BH₃⁷⁺ as an irregular cluster: a lower bound from the local energy, built term by term

An electron moves around these fixed nuclei, with positions (x, y, z) in bohr:
  1: charge 5 at (−0.01, −0.01, 0)
  2: charge 1 at (0.58, 0.13, −0.22)
  3: charge 1 at (−0.37, 0.79, −0.14)
  4: charge 1 at (0.84, 0.78, −0.03)
E is the ground-state energy. In atomic units, without the constant repulsion between the nuclei, H = −∇²/2 + V, where V is the sum over the nuclei of −(charge)/(distance from the nucleus). Write Δ for ∇².
A variational calculation with many Gaussians gives E ≈ −16.066 (computed). The task is to prove a lower bound without a basis set.

Terms that are alike share a coefficient, and are written as sums:
  Σ is over all the nuclei
  Σ_A is over nucleus 1
  Σ_B is over nucleus 2
  Σ_C is over nucleus 3
  Σ_D is over nucleus 4
  Σ_K is over the pair (1, 2), 0.65 apart
  Σ_L is over the pair (2, 4), 0.73 apart
  Σ_M is over the pair (1, 3), 0.89 apart
  Σ_N is over the pair (2, 3), 1.2 apart
  Σ_O is over the pair (3, 4), 1.2 apart
  Σ_U is over the triple (2, 3, 4)
Inside a sum, a, b and d are the electron's distances from the first, second and third nucleus. So |∇a| = 1 and Δa = 2/a, and c = ∇a·∇b is the cosine of the angle between the directions to the two nuclei. Also r² = x² + y² + z².

The local energy of φ = exp(−S) is
  W = Hφ/φ = V + ΔS/2 − |∇S|²/2.
For any state ψ, integration by parts gives ⟨ψ|H − W|ψ⟩ = ∫|∇ψ − ψ∇φ/φ|²/2 ≥ 0, so E ≥ inf W (Barta's inequality). Here S must be finite inside the region. It may have cusps, but no kink across a surface, which would add a delta function to W. W is concave in the coefficients of S, so optimizing them is a convex problem with one constraint for each configuration, and only a few constraints are active. Adding a multiple of f to S changes W at the rate Δf/2 − ∇S·∇f. It can raise the best bound by at most its coefficient times the sum of these rates, weighted by the active constraints' Lagrange multipliers. Limits are for ε → 0⁺. Where W diverges, the constraint is that its leading coefficient is not negative, and the rates are those of that coefficient. The rates use the printed coefficients. Multipliers and optimized values are only computed. The multipliers add up to 1, apart from those where W diverges, and negligible ones are left out. “Proved” means that W ≥ the bound was verified for all configurations by interval arithmetic on boxes, with 1/r as a coordinate far away, and with each pole bounded through its coefficient. Proved bounds are rounded down, and the gaps and their percentages come from the bounds and E as printed.

Start with S = α Σ_A(a) + β Σ_B(a) + γ Σ_C(a) + δ Σ_D(a), a product of orbitals on all the nuclei. W's poles at the nuclei must not be negative, so α ≥ 5, β ≥ 1, γ ≥ 1 and δ ≥ 1. But far away all the ∇a are parallel, so |∇S|² tends to at least 64, and the best bound is only −32. S needs each cusp only near its own nucleus.

Each new term comes from a scan of simple ones, with additive constants sized from the variational calculation. Every candidate in turn is added, with all the coefficients roughly optimized, and one is picked by how close its bound comes to the computed E, with a penalty for a long formula. The other candidates shown are sampled afterwards, favouring those that gain, but leaving out any that beat it or nearly tie. Pairs of the candidates shown are tried too, though some may be skipped. A pair is kept only if it looks clearly better than those tried that include the term picked and have no tiny coefficient. The search also tries dropping a term that it added earlier, or changing any additive constant in it. These tries are reported only when they are adopted.

Round 1. About 450 candidates are tried for a term ηf, including these:
  f = xy/(0.02 + r²)², Δf = 24r²xy/(0.02 + r²)⁴ − 28xy/(0.02 + r²)³.
  f = ln(Σ(exp(−4a))), for which, with m for the sum, ∇m = Σ((−4 exp(−4a))∇a), Δm = Σ((16 − 8/a) exp(−4a)) and Δf = Δm/m − |∇m|²/m².
  f = Σ_M(ln(a + b)), Δf = Σ_M(2/(a(a + b)) + 2/(b(a + b)) − 2(1 + c)/(a + b)²).
  f = Σ_O(b/(1 + a)), Δf = Σ_O(2/(b(1 + a)) − 2b/(a(1 + a)²) − 2c/(1 + a)² + 2b/(1 + a)³).
  f = ln(Σ(exp(−10a))), for which, with m for the sum, ∇m = Σ((−10 exp(−10a))∇a), Δm = Σ((100 − 20/a) exp(−10a)) and Δf = Δm/m − |∇m|²/m².
  f = Σ_U(ln(a + b + d)).
  f = Σ_N((a − b)³), Δf = Σ_N(−6a²/b + 30a + 6b²/a − 30b − 12ac + 12bc).
With all the coefficients optimized again:
  f | best η | bound
  xy/(0.02 + r²)² | no gain (meaning under about 1% of what is left to gain)
  ln(Σ(exp(−4a))) | −0.30 | −16.5
  Σ_M(ln(a + b)) | 0.42 | −28.3
  Σ_O(b/(1 + a)) | −3.4 | −25.4
  ln(Σ(exp(−10a))) | −0.092 | −17.6
  Σ_U(ln(a + b + d)) | 0.33 | −29.6
  Σ_N((a − b)³) | no gain
Keep ln(Σ(exp(−4a))), so that S = α Σ_A(a) + β Σ_B(a) + γ Σ_C(a) + δ Σ_D(a) + η ln(Σ(exp(−4a))).
With η = −0.3, δ = 0.03, γ = 0.04, β = 0.07 and α = 3.95, E ≥ −16.55 is proved, which leaves a gap of 0.48 to the computed E.
At the optimum, the active constraints are:
  (1) (−0.061, 0.003, −0.185), 0.19 from nucleus 1: multiplier 0.5
  (2) (0.04, 0.12, 0.17), 0.22 from nucleus 1: multiplier 0.17
  (3) (−0.02, −0.13, −0.01), 0.12 from nucleus 1: multiplier 0.17
  (4) (0.77, 0.25, −0.26), 0.23 from nucleus 2: multiplier 0.16

Round 2. About 450 candidates are tried for a term ζf, including these:
  f = ln(30 Σ_A(exp(−10a)) + Σ_B(exp(−10a)) + Σ_C(exp(−10a)) + Σ_D(exp(−10a))).
  f = ln(30 Σ_A(exp(−5a)) + Σ_B(exp(−5a)) + Σ_C(exp(−5a)) + Σ_D(exp(−5a))).
  f = Σ_N(ln(a² + b²)), Δf = Σ_N(12/(a² + b²) − 4a²/(a² + b²)² − 4b²/(a² + b²)² − 8abc/(a² + b²)²).
  f = ln(Σ(1/(1 + a)⁴)), for which, with m for the sum, ∇m = Σ((−4/(1 + a)⁵)∇a), Δm = Σ(20/(1 + a)⁶ − 8/(a(1 + a)⁵)) and Δf = Δm/m − |∇m|²/m².
  f = Σ_K(a/(a + b)), Δf = Σ_K(2/(a(a + b)) − 2(2 + c)/(a + b)² − 2a/(b(a + b)²) + 4a(1 + c)/(a + b)³).
With all the coefficients optimized again:
  f | rates at (1), (2), (3), (4) | weighted sum | best ζ | bound
  ln(30 Σ_A(exp(−10a)) + Σ_B(exp(−10a)) + Σ_C(exp(−10a)) + Σ_D(exp(−10a))) | −2.4, 3.6, −31, 8.5 | −4.5 | −0.052 | −16.43
  ln(30 Σ_A(exp(−5a)) + Σ_B(exp(−5a)) + Σ_C(exp(−5a)) + Σ_D(exp(−5a))) | −1.12, 1.89, −15.4, 11.9 | −0.95 | −0.24 | −16.34
  Σ_N(ln(a² + b²)) | 3.1, 2.4, −5.7, −4.5 | 0.27 | no gain
  ln(Σ(1/(1 + a)⁴)) | 2.0, 3.0, −4.9, 3.4 | 1.2 | 0.058 | −16.49
  Σ_K(a/(a + b)) | −0.78, −1.1, 1.9, 0.50 | −0.17 | no gain
Keep ln(30 Σ_A(exp(−5a)) + Σ_B(exp(−5a)) + Σ_C(exp(−5a)) + Σ_D(exp(−5a))), so that S = α Σ_A(a) + β Σ_B(a) + γ Σ_C(a) + δ Σ_D(a) + η ln(Σ(exp(−4a))) + ζ ln(30 Σ_A(exp(−5a)) + Σ_B(exp(−5a)) + Σ_C(exp(−5a)) + Σ_D(exp(−5a))).
With ζ = −0.24, η = −0.17, δ = 0.03, γ = 0.055, β = 0.07 and α = 3.223, E ≥ −16.35 is proved, which leaves a gap of 0.28.
At the optimum, the active constraints are:
  (1) (−0.03, −0.13, 0.01), 0.12 from nucleus 1: multiplier 0.41
  (2) (0.014, 0.185, −0.257), 0.32 from nucleus 1: multiplier 0.41
  (3) (0.18, 0.48, −0.29), 0.54 from nucleus 2: multiplier 0.16
  (4) (0.75, 0.32, −0.22), 0.25 from nucleus 2: multiplier 0.02

Round 3. About 440 candidates are tried for a term κf, including these:
  f = Σ_O(1/(a² + b²)), Δf = Σ_O(−12/(a² + b²)² + 8a²/(a² + b²)³ + 8b²/(a² + b²)³ + 16abc/(a² + b²)³).
  f = y/√(0.05 + r²), Δf = 3r²y/((0.05 + r²)²√(0.05 + r²)) − 5y/((0.05 + r²)√(0.05 + r²)).
  f = Σ_N(a/(0.3 + b)), Δf = Σ_N(2/(a(0.3 + b)) − 2a/(b(0.3 + b)²) − 2c/(0.3 + b)² + 2a/(0.3 + b)³).
  f = z/(0.2 + r²), Δf = 8r²z/(0.2 + r²)³ − 10z/(0.2 + r²)².
  f = Σ_N(a/(1 + b)), Δf = Σ_N(2/(a(1 + b)) − 2a/(b(1 + b)²) − 2c/(1 + b)² + 2a/(1 + b)³).
  f = Σ_M(1/(a + b)), Δf = Σ_M(−2/(a(a + b)²) − 2/(b(a + b)²) + 4(1 + c)/(a + b)³).
With all the coefficients optimized again:
  f | rates at (1), (2), (3), (4) | weighted sum | best κ | bound
  Σ_O(1/(a² + b²)) | 2.9, −2.2, −6.6, 1.4 | −0.74 | −0.028 | −16.327
  y/√(0.05 + r²) | 30, −7.1, −3.1, −0.81 | 8.9 | 0.019 | −16.256
  Σ_N(a/(0.3 + b)) | 0.62, 0.83, 0.64, 0.032 | 0.70 | 0.051 | −16.305
  z/(0.2 + r²) | −2.8, 15, 1.4, −0.35 | 5.2 | 0.0020 | −16.334
  Σ_N(a/(1 + b)) | −0.039, 0.54, 0.13, −0.029 | 0.23 | 0.15 | −16.306
  Σ_M(1/(a + b)) | 3.1, −0.036, 1.8, 1.7 | 1.6 | 0.035 | −16.294
Keep y/√(0.05 + r²), so that S = α Σ_A(a) + β Σ_B(a) + γ Σ_C(a) + δ Σ_D(a) + η ln(Σ(exp(−4a))) + ζ ln(30 Σ_A(exp(−5a)) + Σ_B(exp(−5a)) + Σ_C(exp(−5a)) + Σ_D(exp(−5a))) + κy/√(0.05 + r²).
With κ = 0.02, ζ = −0.3, η = −0.13, δ = 0.09, γ = 0.105, β = 0.05 and α = 3.041, E ≥ −16.261 is proved, which leaves a gap of 0.20.
At the optimum, the active constraints are:
  (1) (0.05, −0.08, −0.28), 0.29 from nucleus 1: multiplier 0.5
  (2) (0.21, 0.51, −0.39), 0.56 from nucleus 2: multiplier 0.21
  (3) (−0.06, 0.04, 0.1), 0.12 from nucleus 1: multiplier 0.2
  (4) (−0.05, −0.03, 0.03), 0.054 from nucleus 1: multiplier 0.07
  (5) (0.75, 0.33, −0.22), 0.26 from nucleus 2: multiplier 0.02

Round 4. About 440 candidates are tried for a term νf, including these:
  f = Σ_L(1/(a + b)), Δf = Σ_L(−2/(a(a + b)²) − 2/(b(a + b)²) + 4(1 + c)/(a + b)³).
  f = ln(Σ_A(exp(−6a)) + 30 Σ_B(exp(−6a)) + Σ_C(exp(−6a)) + Σ_D(exp(−6a))).
  f = Σ_O(ln(a² + b²)), Δf = Σ_O(12/(a² + b²) − 4a²/(a² + b²)² − 4b²/(a² + b²)² − 8abc/(a² + b²)²).
  f = ln(Σ(exp(−2.5a))), for which, with m for the sum, ∇m = Σ((−2.5 exp(−2.5a))∇a), Δm = Σ((6.25 − 5/a) exp(−2.5a)) and Δf = Δm/m − |∇m|²/m².
  f = Σ_K(b/(1 + a)), Δf = Σ_K(2/(b(1 + a)) − 2b/(a(1 + a)²) − 2c/(1 + a)² + 2b/(1 + a)³).
  f = Σ_U(ln(a² + b² + d²)).
With all the coefficients optimized again:
  f | rates at (1), (2), (3), (4), (5) | weighted sum | best ν | bound
  Σ_L(1/(a + b)) | 0.39, 0.31, 1.1, 2.5, −5.7 | 0.54 | 0.043 | −16.241
  ln(Σ_A(exp(−6a)) + 30 Σ_B(exp(−6a)) + Σ_C(exp(−6a)) + Σ_D(exp(−6a))) | −1.5, 4.9, −1.4, −40, 1.7 | −2.8 | −0.011 | −16.234
  Σ_O(ln(a² + b²)) | −1.92, 4.86, 1.69, −3.89, −1.08 | 0.10 | no gain
  ln(Σ(exp(−2.5a))) | 3.1, 3.3, −4.1, −22, 1.0 | −0.097 | −0.073 | −16.253
  Σ_K(b/(1 + a)) | 2.0, 0.22, −3.7, −12, −0.072 | −0.54 | −0.16 | −16.188
  Σ_U(ln(a² + b² + d²)) | −0.959, 4.07, 0.244, −4.93, −0.532 | 0.068 | no gain
Keep Σ_K(b/(1 + a)), so that S = α Σ_A(a) + β Σ_B(a) + γ Σ_C(a) + δ Σ_D(a) + η ln(Σ(exp(−4a))) + ζ ln(30 Σ_A(exp(−5a)) + Σ_B(exp(−5a)) + Σ_C(exp(−5a)) + Σ_D(exp(−5a))) + κy/√(0.05 + r²) + ν Σ_K(b/(1 + a)).
With ν = −0.164, κ = 0.023, ζ = −0.31, η = −0.08, δ = 0.12, γ = 0.112, β = 0.195 and α = 3.07, E ≥ −16.194 is proved, which leaves a gap of 0.13.
At the optimum, the active constraints with the largest multipliers are:
  (1) (−0.21, −0.14, 0.04), 0.24 from nucleus 1: multiplier 0.3
  (2) (0.22, 0.59, −0.39), 0.61 from nucleus 2: multiplier 0.2
  (3) (0.14, −0.08, −0.19), 0.25 from nucleus 1: multiplier 0.19
  (4) (0.06, 0.07, −0.07), 0.13 from nucleus 1: multiplier 0.17

Round 5. About 440 candidates are tried for a term τf, including these:
  f = Σ_O(b/(0.3 + a)), Δf = Σ_O(2/(b(0.3 + a)) − 2b/(a(0.3 + a)²) − 2c/(0.3 + a)² + 2b/(0.3 + a)³).
  f = ln(Σ_A(exp(−2.5a)) + Σ_B(exp(−2.5a)) + 1.5 Σ_C(exp(−2.5a)) + Σ_D(exp(−2.5a))).
  f = ln(Σ_A(exp(−2.5a)) + Σ_B(exp(−2.5a)) + 0.03 Σ_C(exp(−2.5a)) + Σ_D(exp(−2.5a))).
  f = Σ_L(a/(0.1 + b)), Δf = Σ_L(2/(a(0.1 + b)) − 2a/(b(0.1 + b)²) − 2c/(0.1 + b)² + 2a/(0.1 + b)³).
With all the coefficients optimized again:
  f | best τ | bound
  Σ_O(b/(0.3 + a)) | 0.050 | −16.168
  ln(Σ_A(exp(−2.5a)) + Σ_B(exp(−2.5a)) + 1.5 Σ_C(exp(−2.5a)) + Σ_D(exp(−2.5a))) | no gain
  ln(Σ_A(exp(−2.5a)) + Σ_B(exp(−2.5a)) + 0.03 Σ_C(exp(−2.5a)) + Σ_D(exp(−2.5a))) | −0.086 | −16.163
  Σ_L(a/(0.1 + b)) | no gain
Keep ln(Σ_A(exp(−2.5a)) + Σ_B(exp(−2.5a)) + 0.03 Σ_C(exp(−2.5a)) + Σ_D(exp(−2.5a))), so that S = α Σ_A(a) + β Σ_B(a) + γ Σ_C(a) + δ Σ_D(a) + η ln(Σ(exp(−4a))) + ζ ln(30 Σ_A(exp(−5a)) + Σ_B(exp(−5a)) + Σ_C(exp(−5a)) + Σ_D(exp(−5a))) + κy/√(0.05 + r²) + ν Σ_K(b/(1 + a)) + τ ln(Σ_A(exp(−2.5a)) + Σ_B(exp(−2.5a)) + 0.03 Σ_C(exp(−2.5a)) + Σ_D(exp(−2.5a))).
With τ = −0.09, ν = −0.16, κ = 0.02, ζ = −0.4, η = −0.03, δ = 0.103, γ = 0.105, β = 0.17 and α = 2.628, E ≥ −16.168 is proved, which leaves a gap of 0.10.

In all, S = 2.628 Σ_A(a) + 0.17 Σ_B(a) + 0.105 Σ_C(a) + 0.103 Σ_D(a) − 0.03 ln(Σ(exp(−4a))) − 0.4 ln(30 Σ_A(exp(−5a)) + Σ_B(exp(−5a)) + Σ_C(exp(−5a)) + Σ_D(exp(−5a))) + 0.02y/√(0.05 + r²) − 0.16 Σ_K(b/(1 + a)) − 0.09 ln(Σ_A(exp(−2.5a)) + Σ_B(exp(−2.5a)) + 0.03 Σ_C(exp(−2.5a)) + Σ_D(exp(−2.5a)))
gives E ≥ −16.168. The gap is 0.63% of the binding energy, −E.